Moment hierarchy for the spin-1/2 anisotropic XY model in a field on the stacked ruby lattice, J = (1, 1, 1), η = −0.5, h = 1.2

Spins 1/2 with Pauli matrices X, Y, Z sit on the infinite stacked ruby lattice (identical layers directly above each other). Its 3D cell has six sites (A1 to A6), and A4(0,1,0) is A4 shifted by (0,1,0) cells. Each cell's 18 bonds form three symmetry classes:
class 1, J₁ = 1: A1–A3, A1–A6, A2–A4, A2–A5, A3–A6, A4–A5 (in a layer, making triangles)
class 2, J₂ = 1: A1–A2, A1–A4(0,1,0), A2–A3(−1,0,0), A3–A5(0,1,0), A4–A6(−1,0,0), A5–A6 (in a layer, making hexagons)
class 3, J₃ = 1: A1–A1(0,0,1), A2–A2(0,0,1), A3–A3(0,0,1), A4–A4(0,0,1), A5–A5(0,0,1), A6–A6(0,0,1) (between layers, making chains)
H = Σ J (XᵢXⱼ + η YᵢYⱼ) − h Σ Zᵢ counts each bond once, with η = −0.5 and h = 1.2. Bound the ground-state energy per site, e.

Bounds and proved ranges are rounded outwards (lower ends down, upper ends up), and the levels in the term-by-term sum down. Gaps and percentages come from the printed numbers.

Let x₁, x₂, x₃ be the means of ⟨XX⟩ over each class, y₁, y₂, y₃ those of ⟨YY⟩ over each class and m that of ⟨Z⟩ over the sites. Then e = x₁ + x₂ + x₃ − 0.5 y₁ − 0.5 y₂ − 0.5 y₃ − 1.2 m. Let each bond take the field 0.2 |J| from each end. One bond splits into blocks with ZZ = −1 and 1, with levels −0.5, 0.5, ±√2.41. Term by term, e ≥ −3 × 1.5525 = −4.6575.

Any state bounds e from above. These repeat a unit along the given cell vectors, perhaps with commuting or disjoint gates on top, so that interval arithmetic can evaluate them on the infinite lattice.
optimized unit | repeated by | e ≤
twelve unentangled spins | (1,0,0) (0,1,1) (0,0,2) | −2.4929
twelve spins with 36 commuting gates exp(−iθSᶻSᶻ), one a bond, in local axes | (1,0,0) (0,1,1) (0,0,2) | −2.5589
two 12-site clusters | (1,0,1) (1,−2,0) (0,0,2) | −2.5338
two 12-site clusters joined by six 4-site gates | (1,0,1) (1,−2,1) (0,0,2) | −2.5533

The matrix ⟨P†Q⟩ over any list of operators is positive semidefinite in every state. A ground state averaged over symmetries keeps its energy, so entries can be equated under translations and 24 point operations, and many vanish or coincide by spin symmetries and time reversal. Optimizing over the remaining entries, or moments, is a semidefinite program, whose dual certificate is verified in interval arithmetic. The list is centred on A1, with 1 included, and reach is the sum of an operator's sites' distances from the centre, in bonds. For example, with A1, A3, A2, A1(0,0,1) as sites 0 to 3, the matrix's real part includes
P \ Q | X₀ | X₁ | X₂ | iZ₀Y₂ | iZ₀Y₃
X₀ | 1 | x₁ | x₂ | y₂ | y₃
X₁ | x₁ | 1 | ⟨X₁X₂⟩ | 0 | 0
X₂ | x₂ | ⟨X₁X₂⟩ | 1 | −⟨Z₀Z₂⟩ | 0
iZ₀Y₂ | y₂ | 0 | −⟨Z₀Z₂⟩ | 1 | ⟨Y₂Y₃⟩
iZ₀Y₃ | y₃ | 0 | 0 | ⟨Y₂Y₃⟩ | 1

rung | operators added (how many) | moments | e ≥ | relative gap to −2.5589 | seconds
1 | X, Y, Z to reach 1 (21); H's own bond strings to reach 1 (12) | 50 | −2.9312 | 15% | <0.1
2 | X, Y, Z to reach 3 (189); H's own bond strings to reach 3 (70) | 882 | −2.8408 | 11% | 1
3 | other Pauli strings on bonds to reach 2 (49) | 1387 | −2.6169 | 2.3% | 2
4 | X, Y, Z to reach 4 (387); H's own bond strings to reach 4 (80); other Pauli strings on bonds to reach 4 (280) | 4160 | −2.6016 | 1.7% | 26

Starting from rung 3's −2.6169, each group of operators is either dropped or extended by one shell, and the extensions' gains were used to choose rung 4:
operators | e ≥ if dropped | next reach (how many) | moments | e ≥ if extended
X, Y, Z | −2.7277 | 4 (387) | 2229 | −2.6099
H's own bond strings | −2.7272 | 4 (80) | 1477 | −2.6167
other Pauli strings on bonds | −2.8408 | 3 (245) | 2796 | −2.6036
Dropping other Pauli strings on bonds costs most, 0.2239 or 386% of that rung's gap. Of the extensions that were run, that of other Pauli strings on bonds gains most, 0.0133 or 23% of that rung's gap.

Rung 4 raises the −4.6575 found by hand to −2.6016, with a separate certificate that isn't printed. So −2.6016 ≤ e ≤ −2.5589, which is 0.0660 to 0.1087 below the unentangled state's −2.4929. Minimizing and maximizing a mean under rung 3 and e ≤ −2.5589 bounds it too.
symmetry-averaged mean | rung 4, uncertified | best trial state | proved range
x₁ | −0.326 | −0.315 | −0.334 to −0.263
x₂ | −0.843 | −0.888 | −0.952 to −0.637
x₃ | −0.843 | −0.889 | not run
y₁ | 0.108 | 0.072 | not run
y₂ | 0.139 | 0.077 | not run
y₃ | 0.140 | 0.080 | not run
m | 0.330 | 0.293 | 0.157 to 0.513
XX on A1–A3(0,0,1) (2 steps) | 0.314 | not run | 0.229 to 0.406
XX on A1–A5 (2 steps) | 0.314 | not run | 0.203 to 0.419
XX on A1–A5(0,0,1) (3 steps) | −0.315 | not run | −0.430 to −0.200
XX on A1–A3(0,0,2) (3 steps) | −0.315 | not run | not run
XX on A1–A5(0,0,2) (4 steps) | 0.316 | not run | not run

At other values of h, rung 3 and a state with commuting gates, its repeating unit and angles chosen afresh for each row, give these bounds, beside some of the rung's uncertified means:
h | e ≥ | e ≤ | relative gap | m | XX on A1–A3(0,0,1)
0.45 | −2.4422 | −2.4080 | 1.4% | 0.13 | 0.33
0.7 | −2.4829 | −2.4430 | 1.6% | 0.20 | 0.32
0.95 | −2.5411 | −2.4933 | 1.9% | 0.27 | 0.32
1.45 | −2.7100 | −2.6401 | 2.6% | 0.41 | 0.31
1.7 | −2.8195 | −2.7367 | 3.0% | 0.47 | 0.30
2.2 | −3.0822 | −2.9773 | 3.5% | 0.58 | 0.27